Delsarte–Yudin and Cohn–Woo three-point bounds for 38 particles on the sphere S¹¹ with the Gaussian core exp(−3r²)

N = 38 classical particles lie on the unit sphere in ℝ¹², and r is the chord between two. The energy E sums exp(−3r²) over all 703 pairs, and E₀ is its minimum.

Bounds are rounded outwards (lower ones down, upper ones up). The percentages that pairs and triples leave or close come from the printed bounds.

With t = x·y = 1 − r²/2, a pair has f(t) = exp(6t − 6). The zonal polynomials of S¹¹ are P₁ = t, P₂ = (12t² − 1)/11, P₃ = (14t³ − 3t)/11, P₄ = (224t⁴ − 84t² + 3)/143, … By the addition theorem, each structure factor S_k = 1 + (1/19) Σ_pairs P_k(t) is a sum of squares. For h = Σ c_k P_k,
E = 722 c₀ − 19 h(1) + Σ_pairs (f − h) + 19 Σ_(k≥1) c_k S_k,
so E₀ ≥ 722 c₀ − 19 h(1) if h ≤ f and c₁, c₂, … ≥ 0.

Where should h touch f? The uniform moments are ⟨t^j⟩ = 0, 1/12, 0, 1/56, … If S₁ to S_m vanished, a particle's 37 partners would have Σ t^j = 38⟨t^j⟩ − 1 = −1, 13/6, −1, −9/28, … up to j = m. Rule m, the Gauss or Radau quadrature for these sums, puts w partners at each root t of a polynomial. As f's derivatives are nonnegative, its Hermite interpolant there is an h ≤ f. Each has c_k ≥ 0, and proves E₀ ≥ 19 Σ w f. The last column is the rule's own 1 + Σ w P_(m+1)(t), which no real configuration can make negative. All entries are calculated from the unrounded t and w.
m | polynomial | t (w) | f(t) | lower bound | S_(m+1)
1 | 37t + 1 | −1/37 (37) | 0.002108 | 1.48 | −2.3
2 | (t + 1)(216t − 7) | −1 (2.13), 0.032 (34.87) | 6.144×10⁻⁶, 0.003011 | 1.994 | −1.4
3 | 150t² + 66t − 7 | −0.528 (6.92), 0.088 (30.08) | 0.0001041, 0.004211 | 2.420 | 1.4
At m = 4, the rule has a root outside (−1, 1). Rule 3 has S₅ = 1.4, S₆ = 0.78, S₇ = 0.88, S₈ = 1.1, S₉ = 1.0, and nothing negative up to k = 16, so by duality those degrees add nothing.

For an explicit h of degree 3, round the nodes to −0.5, −0.5, 0.1, 0.1 (doubled where h is tangent). Calculated unrounded and shown to 6 decimals, f's divided differences are
order 0: 0.000123, 0.000123, 0.004517, 0.004517
order 1: 0.00074, 0.007322, 0.027099
order 2: 0.010969, 0.032963
order 3: 0.036656
h = 0.000123 + 0.00074(t + 0.5) + 0.010969(t + 0.5)² + 0.036656(t + 0.5)²(t − 0.1)
= 0.00232 + 0.017208t + 0.043959t² + 0.036656t³
= 0.005983 + 0.025063 P₁ + 0.040296 P₂ + 0.028801 P₃.
Here f − h = (t + 0.5)²(t − 0.1)² f⁽⁴⁾(ξ)/24 ≥ 0, h(1) = 0.10014 and E₀ ≥ 2.41.

Could real particles follow rule 3? Call its shells A, B. The polynomials ℓ_a = Σ ℓ_ak P_k that are 1 on shell a and 0 on the others are 0.1432 − 1.6216 P₁, 0.8568 + 1.6216 P₁. Sums of their products would be uniform averages, so a pair in shell c, at t, would carry 38 Σ ℓ_ak ℓ_bk P_k(t)/n_k − ℓ_a(1)δ_bc − ℓ_b(1)δ_ac triangles with the other sides a and b, where n_k = 1, 12 counts harmonics. The table uses the unrounded t and ℓ.
ab on c | Gram determinant | count
AA on A | −0.132 | −0.663
AB on A | 0.483 | 6.585
BB on A | 0.697 | 23.494
AA on B | 0.483 | 1.515
AB on B | 0.697 | 5.406
BB on B | 0.978 | 23.672
The count is negative for AA on A. About one particle, each of its B partners would see others at azimuthal cosines −0.54 (×5.406), 0.081 (×23.672), so (from the unrounded values) their structure factors on S¹⁰ would start 0, 0, 0.21, 1.35, 1.4, 0.77.

For three distinct particles x, y, z let u = x·y, v = x·z, p = y·z − uv and q = (1 − u²)(1 − v²). The zonal polynomials of the azimuths about x become Q₀ = 1, Q₁ = p, Q₂ = (11p² − q)/10, Q₃ = (13p³ − 3pq)/10, Q₄ = (65p⁴ − 26p²q + q²)/40, Q₅ = (17p⁵ − 10p³q + pq²)/8, … Averaged over triples, M_k[i, j] = 36⟨u^i v^j Q_k⟩ + ⟨u^(i+j) (1 − u²)^k⟩ is positive semidefinite, by the same addition theorem, and the Gram determinant requires q ≥ p². A semidefinite program adds this up to total degree D, and interval arithmetic verifies its bound.
D | moments | nearest shells t (w) with w > 0.06, uncertified | lower bound | seconds
6 | 22 | −1 (0.1), −0.52 (6.8), 0.01 (4.8), 0.1 (25.4) | 2.442 | 0.08
8 | 40 | −0.63 (2.8), −0.38 (5.2), 0.09 (28.9), 0.5 (0.1) | 2.5229 | 0.4
10 | 66 | −0.76 (0.4), −0.49 (6.4), −0.09 (5.6), 0.12 (24.6) | 2.5488 | 0.5
12 | 101 | −0.82 (0.1), −0.5 (6.7), −0.28 (0.9), 0.02 (11.2), 0.14 (18.1) | 2.5526 | 1.6
14 | 146 | −0.89 (0.1), −0.54 (3.2), −0.44 (4.2), 0.001 (8.3), 0.12 (21.2) | 2.5532 | 3.0
16 | 203 | −0.49 (7.4), −0.003 (8.3), 0.13 (21.2) | 2.5542 | 10
At D = 14 and 16 the partners aren't all resolved into sharp shells. Each t is a group's mean, and the rms spread about the means is 0.03 and 0.03.

The best of 1000 numerical descents has, numerically, 6 kinds of site (16 + 6 + 6 + 4 + 4 + 2), with t from −0.756 to 0.260. Its verified energy gives 2.5542 ≤ E₀ ≤ 2.6016. Pairs alone leave 7.0% of the upper bound. Triples close 12.1% of that at D = 6, 56.7% at D = 8, 70.9% at D = 10, 73.0% at D = 12, 73.3% at D = 14 and 73.9% at D = 16, leaving 1.8%.

At D = 8 the gain over pairs (uncertified) falls to 39% without M₀, 25% without M₁ and 70% without M₂. It stays above 95% without any one of q ≥ p², M₃ and M₄. At D = 16, S₁ to S₅ are 0, 0.0057, 0.15, 1.3, 1.3 in the relaxed optimum (where 0 means under 10⁻⁴) and 4.3×10⁻⁵, 0.015, 0.045, 1.5, 1.2 in the trial. On the trial, the certificate's slack comes from penalized triangles (58%), M₂ (30%), M₁ (8%) and smaller terms (4%).